Is there a gap in a chain of 4 species with biased exchange?

Each site of an infinite chain has the states |0⟩, |1⟩, |2⟩, |3⟩, and H = Σhᵢ, where hᵢ acts on 2 consecutive sites as P₁ + P₂ + P₃ + P₄ + P₅ + P₆ + (1/4)P₇, with orthogonal projectors on
P₁: |01⟩ − 2|10⟩
P₂: |02⟩ − 4|20⟩
P₃: 2|03⟩ − |30⟩
P₄: |12⟩ − 3|21⟩
P₅: |13⟩ − 4|31⟩
P₆: 3|23⟩ − |32⟩
P₇: the span of |11⟩, |22⟩, |33⟩
Bound Δ, the infimum of the positive spectrum over all finite defects and domain walls between zero-energy states.

All bounds are rounded outwards (lower ones down, upper ones up). The percentage after “at least” comes from the printed bounds, and is rounded down.

The moves conserve the counts N(1), N(2) and N(3). Up to period 3, the repeating pattern on which no term acts is 0.

Upper bounds. H maps a finite defect in such patterns only to other shapes and positions of it, and any positive level among these is at least Δ (z is the Bloch phase per step, tried at ±1). A search of hundreds of defects for low levels gave these examples:
- …000 2 000… only hops, in steps of 1. On it 17H = 17 − 4z − 4z⁻¹. At z = 1 this is 9/17.
- …000 1 000… only hops, in steps of 1. On it 5H = 5 − 2z − 2z⁻¹. At z = 1 this is 1/5.
- …000 13 000… reaches more than 1000 shapes. Keeping 3, 10, 40, 200, 1000 of them, always adding the narrowest neighbour (widths up to 3, 6, 21, 101, 501), and minimizing ⟨H²⟩/⟨H⟩, which ignores zero modes, gives Δ ≤ 0.433, 0.0614, 0.0243, 0.0243, 0.0243, the last at z = 1.

On 3 sites, h₁+h₂ splits the strings on which it acts into connected classes. Those with the lowest nonzero levels are:
001 010 100 (and 1 more with this spectrum): [[1,−2,0], [−2,5,−2], [0,−2,4]]/5, eigenvalues 0, 3/5, 7/5
011 101 110 (and 1 more with this spectrum): [[9,−8,0], [−8,20,−8], [0,−8,21]]/20, characteristic polynomial 400x³ − 1000x² + 661x − 93, eigenvalues 0.192, 0.804, 1.50
013 031 103 130 301 310: [[22,−20,−34,0,0,0], [−20,148,0,0,−34,0], [−34,0,136,−34,0,0], [0,0,−34,22,0,−20], [0,−34,0,0,34,−34], [0,0,0,−20,−34,148]]/85, characteristic polynomial x(x − 2)(425x² − 850x + 168)², eigenvalues 0, (85 − √4369)/85 (×2), (85 + √4369)/85 (×2), 2
022 202 220 (and 2 more with this spectrum): [[21,−16,0], [−16,68,−16], [0,−16,81]]/68, characteristic polynomial 4624x³ − 11560x² + 8125x − 1317, eigenvalues 0.231, 0.902, 1.37
111 (and 2 more with this spectrum): 1/2
112 121 211 (and 3 more with this spectrum): [[7,−6,0], [−6,20,−6], [0,−6,23]]/20, characteristic polynomial 400x³ − 1000x² + 689x − 107, eigenvalues 0.219, 0.863, 1.42

Lower bounds. Let εₘ be the least nonzero level of m consecutive terms with open ends. Terms more than 1 apart commute, so their products are ≥ 0, and ‖h‖ ≤ 1. Squaring the block and adding its translates, as Knabe did, then gives Δ ≥ (mεₘ − 1)/(m − 1), which no length below makes positive. A semidefinite program also looks for a γ for which H² − γH splits into positive m-term pieces and positive distant products, so Δ ≥ γ.
m | largest matrix | εₘ ≥ | in the class of | unknowns in the program | γ | seconds
2 | 6 | 0.1923 | 011 | 9 | fails (≈ −0.56) | 0.03
3 | 24 | 0.0770 | 0013 | 126 | fails (≈ −0.14) | 0.07
4 | 60 | 0.0379 | 00013 | 1413 | fails (≈ −0.033) | 1
5 | 180 | 0.0263 | 000013 | – | not run | 0.2

So Δ ≤ 0.0243, and none of these lower bounds is positive. The level ε₅ exceeds Δ by at least 8.2%.